Can HeH₂³⁺ as a triangle hold together at any size?

Nuclei 1–3, of charges 1, 1, 2, are fixed in order around an equilateral triangle of side a about the origin of the xy plane, with 1 on the x axis. An electron in ℝ³, at distances r₁, r₂, r₃ from them, has H = −½Δ − 1/r₁ − 1/r₂ − 2/r₃ in atomic units. Does its ground energy E(a), plus the nuclear repulsion, ever fall below He⁺'s −2? If the charges are multiplied by t, below which t* does some size fall under the scaled atom's −2t²?

Bounds are rounded outwards (lower ones down, upper ones up), with coefficients of −1/a² rounded up and sizes after "up to" rounded down. The gap comes from the printed bounds.

The point group C₂v makes the sites within {1,2} equivalent. The repulsion is u/a with u = 5/1 = 5. So HeH₂³⁺ can be bound only where B = a(−2 − E) exceeds u.

Large a. For any vector field F, ‖∇ψ + Fψ‖² ≥ 0 shows that E is above the least value of W = potential + ½div F − ½F². Take F radial, of size Z(1 − r²/(0.5a)²), within 0.5a of each nucleus Z, and zero elsewhere. There the other charges Z′, at distances xa, attract by at most Φ/a + Gr/a², with Φ = Σ Z′/x and G = Σ Z′/(x(x − 0.5)). So W ≥ −Z²/2 − Φ/a − Gr/a² + (Z²r²/2 − 2Zr)/(0.5a)². Minimizing over r leaves −Z²/2 − Φ/a − (2 + 0.25G/Z)²/(0.5a²). Outside, W is harmonic, and it jumps up on leaving a sphere, so it is no lower. With exact distances and Φ and G rounded up, E is above the least of these:
site 1: Φ = 3/1 ≈ 3 and G = 3/(1×0.5) ≈ 6, giving −0.5 − 3/a − 24.5/a²;
site 3: Φ = 2/1 ≈ 2 and G = 2/(1×0.5) ≈ 4, giving −2 − 2/a − 12.5/a².

Small a. E rises with a (Lieb–Simon) from the united atom's −8, so B ≤ u up to a = 5/6 ≥ 0.83. Birman–Schwinger floors carry that on. They keep 3 shells of Sturmians a site, and overstate the attraction by giving all later shells the next one's strength, 1/4:
E(0.83) ≥ −4.53 covers a ≤ 5/2.53, so up to 1.9.
E(1.9) ≥ −3.3 covers a ≤ 5/1.3, so up to 3.8.
E(3.8) ≥ −3.13 covers a ≤ 5/1.13, so up to 4.4.
From 4.4 on, the large-a formula gives B ≤ 4.9 ≤ 5. So no size of this HeH₂³⁺ is bound. With 1 and 2 shells the steps only get to 1.9 and 3.2. It takes 3 steps with 3 shells (30 ms) and 3 steps with 4 shells (30 ms).

Charges times t, at size a/t, have t² times the energy and t³ times the repulsion, so t* = sup B/u. (Below it the cluster beats one atom and bare nuclei, though it may still break up in other ways.) The floors below use 15 shells, or where starred Neumann bracketing with a sphere around each nucleus. Between rows E rises, and a²E lies above its chord, being a minimum of functions linear in a. That gives a ceiling on B throughout the stretch from the row before. The last column, from Gaussians, is uncertified.
a | E ≥ | B ≤ | B ≤, throughout | B ≈
0.25 | −6.756 | 1.19 | 1.50 | 1.19
0.5 | −5.527 | 1.77 | 1.77 | 1.76
0.75 | −4.694 | 2.03 | 2.03 | 2.02
1 | −4.119 | 2.12 | 2.13 | 2.12
1.25 | −3.712 | 2.14 | 2.16 | 2.14
1.5 | −3.417 | 2.13 | 2.16 | 2.12
2 | −3.039 | 2.08 | 2.18 | 2.07
2.5 | −2.822 | 2.06 | 2.13 | 2.03
3 | −2.684 | 2.06 | 2.10 | 2.02
4 | −2.520 | 2.08 | 2.22 | 2.01
5 | −2.427 | 2.14 | 2.23 | 2.00
6 | −2.369 | 2.22 | 2.28 | 2.00
7.5 | −2.316 | 2.37 | 2.48 | 2.00
10 | −2.275 | 2.75 | 2.96 | 2.00
12.5 | −2.219* | 2.74 | 3.03 | 2.00
Beyond 12.5, the large-a formula gives B ≤ 3. At a = 1.25 a Sturmian trial function has E ≤ −3.706, so B reaches 2.13. The ceiling 3.03 comes from 10 ≤ a ≤ 12.5, where B is really about 2.00. So 2.13/5 ≤ t* ≤ 3.03/5, or t* is in [0.426, 0.606], a gap of 42% of the lower end.